Lattice gas on the close-packed bilayer, with a hard core, V₁′, V₂ and V₃

The infinite close-packed bilayer consists of the integer points (x, y, z) with z = 0 or 1 and x − y ≡ z mod 3, with metric R² = x² + xy + y² + 2z². Each site has an occupation n = 0 or 1, and H = Σ V nᵢnⱼ, counting each pair once, with couplings labelled by symmetry class. No two particles may form a pair of class 1.

class | R² | example | pairs per site
1 | 3 | (0,0,0) to (1,1,0), Δz = 0 | 3
1′ | 3 | (0,0,0) to (1,0,1), Δz = ±1 | 3/2
2 | 6 | (0,0,0) to (0,2,1) | 3/2
3 | 9 | (0,0,0) to (3,0,0), Δz = 0 | 3

Bound the least energy per site E₀ at each density θ from 0 to close packing, for (V₁′, V₂, V₃) = (3, −1, 3), (12, 7, 3), (−4, 1, 1), (10, 2, 3), (10, 4, 11) and (6, 2, 3).

With spatial averages θ = ⟨n⟩ and P = ⟨nᵢnⱼ⟩, the energy per site is E = (3/2)V₁′P₁′ + (3/2)V₂P₂ + 3V₃P₃. An inequality that holds in every state of a small cluster can be averaged over all the cluster's symmetry images. That makes it a linear constraint on these moments in any configuration, periodic or not. Below, a, b, c, … are the values on a cluster's sites, in order, and brackets give the classes of their pairs. Coexisting domains of two structures attain the chord between their points (θ, E). Kanamori's method proves a chord to be E₀ by writing E minus the chord as a sum of nonnegative terms.

For (3, −1, 3), E = (9/2)P₁′ − (3/2)P₂ + 9P₃. A search of periodic cells suggests these structures, with moments (θ, P₁′, P₂, P₃):
I: the empty lattice; (0, 0, 0, 0); E = 0
II: particles only at (0,0,0), (0,2,1), with periods (2,2,0), (−2,4,0) (8-site cell); (1/4, 0, 1/4, 0); E = −3/8
III: particles only where x ≡ 0 mod 3 (6-site cell); (1/3, 1/9, 1/9, 1/3); E = 10/3

On the right triangle a (0,0,0), b (3,0,0), c (1,0,1) [ac in class 1′; bc in 2; ab in 3], the integer N = a−b+c has ⟨N⟩ = θ and ⟨N²⟩ = 3θ + 2P₁′ − 2P₂ − 2P₃, so N(N−1) ≥ 0 gives L₁ = θ + P₁′ − P₂ − P₃ ≥ 0.
Chord I–II is exact, as E + (3/2)θ = (3/2)L₁ + 3P₁′ + (21/2)P₃ ≥ 0.
On the rhombus a (2,−1,0), b (0,0,0), c (3,0,0), d (1,1,0) [ab, ac, ad, bd, cd excluded; bc in 3], N = a+b+c+d has ⟨N⟩ = 4θ and ⟨N²⟩ = 4θ + 2P₃, so (N−1)(N−2) ≥ 0 gives L₂ = 1 − 4θ + P₃ ≥ 0.
On the regular tetrahedron a (2,−1,0), b (0,0,0), c (1,1,0), d (1,0,1) [ab, ac, bc excluded; ad, bd, cd in 1′], N = a+b+c+d has ⟨N⟩ = 4θ and ⟨N²⟩ = 4θ + 6P₁′, so (N−1)(N−2) ≥ 0 gives L₃ = 1 − 4θ + 3P₁′ ≥ 0.
Chord II–III is exact, as E − ((89/2)θ − 23/2) = (3/2)L₁ + (21/2)L₂ + L₃ ≥ 0.
On (0,0,0), (3,0,0) [in class 3], L₄ = ⟨a(1−b)⟩ = θ − P₃ ≥ 0.
Also 1/3 − θ = (1/3)L₂ + (1/3)L₄, so III is close-packed.

So at chemical potential μ the ground state has θ = 1/4 for −3/2 < μ < 89/2. A linear program at fixed θ also bounds E₀, starting from the range that the one-site moment leaves each term alone (Fréchet's inequalities). The table gives its bound at the θ of II and III as larger clusters are admitted, and the worst gap there, relative to |E| = 10/3 of III.

θ | 1/4 | 1/3 | gap
each term alone (Fréchet) | −3/8 | −1/2 | 115%
plus L on ≤ 3 sites | −3/8 | −1/2 | 115%
plus L on ≤ 4 sites | −3/8 | 10/3 | 0

For (12, 7, 3), E = 18P₁′ + (21/2)P₂ + 9P₃. The candidates are:
I: θ = 0, E = 0
IV: particles only where 4x − y ≡ 0, 7 mod 18 (12-site cell); (1/6, 0, 0, 0); E = 0
V: particles only at (0,0,0), (2,1,1), with periods (2,2,0), (−2,4,0) (8-site cell); (1/4, 1/12, 0, 0); E = 3/2
III: θ = 1/3, E = 37/6

Chord I–IV is exact, as E = 18P₁′ + (21/2)P₂ + 9P₃ ≥ 0.
On the regular octahedron a (0,0,0), b (1,1,0), c (−1,2,0), d (1,0,1), e (−1,1,1), f (0,2,1) [ab, ac, bc, de, df, ef excluded; ad, ae, bd, bf, ce, cf in 1′; af, be, cd in 2], N = a+b+c+d+e+f has ⟨N⟩ = 6θ and ⟨N²⟩ = 6θ + 12P₁′ + 6P₂, so (N−1)(N−2) ≥ 0 gives L₅ = 1 − 6θ + 6P₁′ + 3P₂ ≥ 0.
Chord IV–V is exact, as E − (18θ − 3) = 3L₅ + (3/2)P₂ + 9P₃ ≥ 0.
On the sites of L₃, N = a+b+c−d has ⟨N⟩ = 2θ and ⟨N²⟩ = 4θ − 6P₁′, so N(N−1) ≥ 0 gives L₆ = θ − 3P₁′ ≥ 0.
Chord V–III is exact, as E − (56θ − 25/2) = 9L₂ + (7/2)L₅ + L₆ ≥ 0.
So θ = 1/6 for 0 < μ < 18 and θ = 1/4 for 18 < μ < 56. At θ = 1/3 the linear program's bound, with Fréchet's inequalities always kept, drops from 37/6 to 19/6 without L₂, 5 without L₅ and 6 without L₆. No other single L matters there.

For (−4, 1, 1), E = −6P₁′ + (3/2)P₂ + 3P₃. The candidates are:
I: θ = 0, E = 0
V: θ = 1/4, E = −1/2
III: θ = 1/3, E = 1/2

Chord I–V is exact, as E + 2θ = 2L₆ + (3/2)P₂ + 3P₃ ≥ 0.
Chord V–III is exact, as E − (12θ − 7/2) = 3L₂ + (1/2)L₅ + 3L₆ ≥ 0.
So θ = 1/4 for −2 < μ < 12. At θ = 1/4 the linear program's bound drops from −1/2 to −3/2 without L₆. No other single L matters there.

For (10, 2, 3), E = 15P₁′ + 3P₂ + 9P₃. The candidates are:
I: θ = 0, E = 0
IV: θ = 1/6, E = 0
II: θ = 1/4, E = 3/4
III: θ = 1/3, E = 5

Chord I–IV is exact, as E = 15P₁′ + 3P₂ + 9P₃ ≥ 0.
On a (0,0,0), b (1,1,0), c (−1,2,0), d (0,3,0), e (1,0,1), f (−1,1,1), g (2,1,1), k (0,2,1), add these lines, whose means follow the arrows:
  −(a + b + c + e + f + k) → −6θ
  ae + af + be + bk + cf + ck → 6P₁′
  ak + bf + ce − dg → 2P₂
  ad + fg → 2P₃
Over 36 allowed states the least sum is −1, so L₇ = 1 − 6θ + 6P₁′ + 2P₂ + 2P₃ ≥ 0.
Chord IV–II is exact, as E − (9θ − 3/2) = (3/2)L₇ + 6P₁′ + 6P₃ ≥ 0.
On a (2,−1,0), b (0,0,0), c (3,0,0), d (1,1,0), e (−1,2,0), f (2,2,0), g (0,3,0), k (1,0,1), l (0,2,1), add:
  −2(b + e + k + l) − 3(a + c + f + g) − 6d → −26θ
  2(ak + dk + dl + gl) + bk + el → 10P₁′
  ck + fl → 2P₂
  af + bc + cg + ef → 4P₃
Over 57 allowed states the least sum is −6, so L₈ = 3 − 13θ + 5P₁′ + P₂ + 2P₃ ≥ 0.
Chord II–III is exact, as E − (51θ − 12) = 3L₂ + 3L₈ ≥ 0.
So θ = 1/6 for 0 < μ < 9 and θ = 1/4 for 9 < μ < 51.

For (10, 4, 11), E = 15P₁′ + 6P₂ + 33P₃. The candidates are:
I: θ = 0, E = 0
IV: θ = 1/6, E = 0
V: θ = 1/4, E = 5/4
VI: particles only at (0,0,0), (2,2,0), (4,4,0), (1,0,1), (4,0,1), (1,3,1), (4,3,1), with periods (6,0,0), (0,6,0) (24-site cell); (7/24, 1/12, 1/12, 1/6); E = 29/4
III: θ = 1/3, E = 40/3

Chord I–IV is exact, as E = 15P₁′ + 6P₂ + 33P₃ ≥ 0.
Chord IV–V is exact, as E − (15θ − 5/2) = L₅ + (3/2)L₇ + 30P₃ ≥ 0.
On a (0,0,0), b (3,0,0), c (1,1,0), d (−1,2,0), e (2,2,0), f (0,3,0), g (1,0,1), k (2,1,1), l (0,2,1), m (1,3,1), add:
  −a − 2(b + g + k + l + m) − 3d − 4e − 5(c + f) → −28θ
  2(bk + ek) + ag + cg + ck + cl + dl + em + fl + fm → 12P₁′
  al + cm + dg + fk → 4P₂
  2(af + bf + de) + gm − 2ab → 5P₃
  bm + fg − (ak + dk) → 0, in a further class 3′, with R² = 9
Over 84 allowed states the least sum is −6, so L₉ = 6 − 28θ + 12P₁′ + 4P₂ + 5P₃ ≥ 0.
Chord V–VI is exact, as E − (144θ − 139/4) = (117/4)L₂ + L₅ + (3/4)L₉ ≥ 0.
On a (2,−1,0), b (0,0,0), c (3,0,0), d (1,1,0), e (2,2,0), f (0,3,0), g (1,0,1), k (2,1,1), l (0,2,1), add:
  −(b + f + g + k + l) − 2(a + c + e) − 3d → −14θ
  ag + bg + dg + dk + dl + ek + fl → 7P₁′
  el + fk → 2P₂
  ae + bc + cf − bf → 2P₃
Over 56 allowed states the least sum is −3, so L₁₀ = 3 − 14θ + 7P₁′ + 2P₂ + 2P₃ ≥ 0.
Chord VI–III is exact, as E − (146θ − 106/3) = 31L₂ + (4/3)L₅ + L₁₀ ≥ 0.
So θ = 1/6 for 0 < μ < 15, θ = 1/4 for 15 < μ < 144 and θ = 7/24 for 144 < μ < 146.

For (6, 2, 3), E = 9P₁′ + 3P₂ + 9P₃. The candidates are:
I: θ = 0, E = 0
IV: θ = 1/6, E = 0
II: θ = 1/4, E = 3/4
VI: θ = 7/24, E = 5/2
III: θ = 1/3, E = 13/3

Chord I–IV is exact, as E = 9P₁′ + 3P₂ + 9P₃ ≥ 0.
Chord IV–II is exact, as E − (9θ − 3/2) = (3/2)L₇ + 6P₃ ≥ 0.
Chord II–VI is exact, as E − (42θ − 39/4) = (21/4)L₂ + (3/4)L₉ ≥ 0.
Chord VI–III is exact, as E − (44θ − 31/3) = 7L₂ + (1/3)L₅ + L₁₀ ≥ 0.
So θ = 1/6 for 0 < μ < 9, θ = 1/4 for 9 < μ < 42 and θ = 7/24 for 42 < μ < 44.

The searches whose results were kept took 0.3 s, with candidate clusters and inequalities already listed.